Exactly solvable pieces for the spin-5/2 Heisenberg model on a 1/8-depleted simple cubic lattice, J = (1, 1, 1, 1)

Spins 5/2 sit on an infinite simple cubic lattice with 1/8 of its sites removed. Its 3D cell has seven sites (A1, A2, B1 to B4, C), and A2(1,0,0) is A2 shifted by (1,0,0) cells. Each cell's 18 bonds form four symmetry classes:
class 1, J₁ = 1: A1–A2, A1–A2(1,0,0) (making chains)
class 2, J₂ = 1: B1–B3, B1–B3(1,0,0), B2–B4, B2–B4(−1,0,0) (making chains)
class 3, J₃ = 1: A1–B1, A1–B2(1,1,0), A1–B3(0,0,−1), A1–B4, A2–B1(−1,0,−1), A2–B2, A2–B3, A2–B4(0,1,0) (making sheets)
class 4, J₄ = 1: B1–C, B2–C(−1,0,−1), B3–C(0,1,0), B4–C (making four-arm stars)
H = Σ J Sᵢ·Sⱼ counts each bond once, with ħ = 1. Bound the ground-state energy per site, e.

Decimal bounds are rounded outwards (lower ones down, upper ones up). Gaps and percentages come from the printed numbers.

Let cₖ be the mean of ⟨S·S⟩ over class k. The classes have 2/7, 4/7, 8/7 and 4/7 bonds per site, so e = (2/7)c₁ + (4/7)c₂ + (8/7)c₃ + (4/7)c₄. An operator inequality on a small piece, averaged over its symmetry copies, constrains c₁, c₂, c₃ and c₄ in any state. Minimizing e under such constraints gives a lower bound. A piece's sites are numbered as listed, and a sum of spins shares its letter with its quantum number.

Single bonds allow −35/4 ≤ c₁, c₂, c₃, c₄ ≤ 25/4, so e ≥ −45/2, with the optimum c = (−35/4, −35/4, −35/4, −35/4).

Stars.
(a) On the four-arm star {C, B1, B4, B3(0,−1,0), B2(1,0,1)}, K = S₂+S₃+S₄+S₅ and T = S₁+K give S₁·K = (1/2)T(T+1) − (1/2)K(K+1) − 35/8, with minimum −55/2 at (K, T) = (10, 15/2) (next −25 at (9, 13/2), then −45/2 at (8, 11/2)). Its four bonds of class 4 give 4c₄ ≥ −55/2, which the last optimum's −35 violates.
(b) On the five-arm star {B1, A1, B3, C, B3(1,0,0), A2(1,0,1)}, K = S₂+…+S₆ and T = S₁+K give S₁·K = (1/2)T(T+1) − (1/2)K(K+1) − 35/8, with minimum −135/4 at (K, T) = (25/2, 10) (next −125/4 at (23/2, 9), then −115/4 at (21/2, 8)). Its bonds 1–3, 1–5 (class 2), 1–2, 1–6 (class 3) and 1–4 (class 4) give 2c₂ + 2c₃ + c₄ ≥ −135/4, which the last optimum's −175/4 violates.
(c) On the six-arm star {A1, A2, B1, B4, A2(1,0,0), B3(0,0,−1), B2(1,1,0)}, K = S₂+…+S₇ and T = S₁+K give S₁·K = (1/2)T(T+1) − (1/2)K(K+1) − 35/8, with minimum −40 at (K, T) = (15, 25/2) (next −75/2 at (14, 23/2), then −35 at (13, 21/2)). Its bonds 1–2, 1–5 (class 1) and 1–3, 1–4, 1–6, 1–7 (class 3) give 2c₁ + 4c₃ ≥ −40, which the last optimum's −105/2 violates.
By (a), (b) and (c), e = (1/14)(4c₄) + (2/7)(2c₂ + 2c₃ + c₄) + (1/7)(2c₁ + 4c₃) ≥ −55/28 − 135/14 − 40/7 = −485/28, now at c = (−25/4, −105/16, −55/8, −55/8).

Complete multipartite pieces.
(d) On the square {A1, B2, A2, B4} (opposite corners first), K = S₁+S₂, L = S₃+S₄ and T = K+L give K·L = (1/2)T(T+1) − (1/2)L(L+1) − (1/2)K(K+1), with minimum −30 at (K, L, T) = (5, 5, 0) (next −29 at (5, 5, 1)). Its bonds 1–3 (class 1), 2–4 (class 2) and 1–4, 2–3 (class 3) give c₁ + c₂ + 2c₃ ≥ −30, which the last optimum's −425/16 satisfies.
They gain nothing, as c = (−25/4, −105/16, −55/8, −55/8) still satisfies both inequalities kept for these pieces. The other is 2c₃ + 2c₄ ≥ −30, from equal weights on the square {A1, C, B1, B4} (opposite corners first).

Trial states give upper bounds.
Put A2, B1 and B4 down and A1, B2, B3 and C up, reversing with each step along the second or third axis. Then 2 of 2, 4 of 4, 8 of 8 and 4 of 4 bonds are antiparallel, so c = (−25/4, −25/4, −25/4, −25/4) and e ≤ −225/14 < −16.0714.
On each antiparallel bond, with i up and j down, now apply exp(−2iθ SˣᵢSʸⱼ), and write s = sin θ, u = cos θ. These gates commute, and a partner of spin S shortens a site's mean spin by u^(2S). Summing 2S over a site's partners gives m = 30 (A1, A2), 25 (B1, B2, B3, B4) and 20 (C). With g = uᵐ⁻¹, a gated bond's ⟨S·S⟩ is multiplied by gᵢgⱼ + s(gᵢ + gⱼ):
  c₁ = −(25/4)u⁵⁸ − (25/2)su²⁹
  c₂ = −(25/4)u⁴⁸ − (25/2)su²⁴
  c₃ = −(25/4)u⁵³ − (25/4)su²⁴ − (25/4)su²⁹
  c₄ = −(25/4)u⁴³ − (25/4)su¹⁹ − (25/4)su²⁴
At s = 0.04, c ≈ (−6.4549, −6.5048, −6.4798, −6.5300) and e ≤ −16.6982.

Each row keeps the pieces above it, except in the last column. Gaps run from the exact fractions above to the −16.6982 of the gated state, relative to its magnitude.
pieces added | inequalities kept for these pieces (the strongest for each left side) | e ≥ | gap | e ≥ from these and single bonds
single bonds | 8 | −22.5000 | 35% | −22.5000
stars | 19 | −17.3215 | 3.7% | −17.3215
complete multipartite pieces | 2 | −17.3215 | 3.7% | −19.6429
The last column also rests on:
  for complete multipartite pieces, e = (2/7)c₂ + (2/7)(c₁ + c₂ + 2c₃) + (2/7)(2c₃ + 2c₄) ≥ −5/2 − 60/7 − 60/7 = −275/14
Of the inequalities kept in all rows together, 16 aren't printed above, as no bound in the table needs them.

So −17.3215 ≤ e ≤ −16.6982. The gated state leaves slack 1.3800 in (a), 1.2508 in (b) and 1.1710 in (c). Multiplied by 1/14, 2/7 and 1/7, that is 16%, 57% and 27% of the gap of 0.6233. With e ≤ −16.6982, single bonds and the lettered inequalities force c₁ ≤ −0.318; c₂ ≤ −3.596; c₃ ≤ −4.610; −6.875 ≤ c₄ ≤ −4.693.

Varying J₄ alone also uses:
  2c₂ + 2c₃ ≥ −55/2, from equal weights on the four-arm star {B1, A1, B3, B3(1,0,0), A2(1,0,1)}
The bound is then a broken line:
J₄ | optimal c | e ≥
0 to 1/2 | (−25/4, −55/8, −55/8, −25/4) | −95/7 − (25/7)J₄
1/2 to 2 | (−25/4, −105/16, −55/8, −55/8) | −375/28 − (55/14)J₄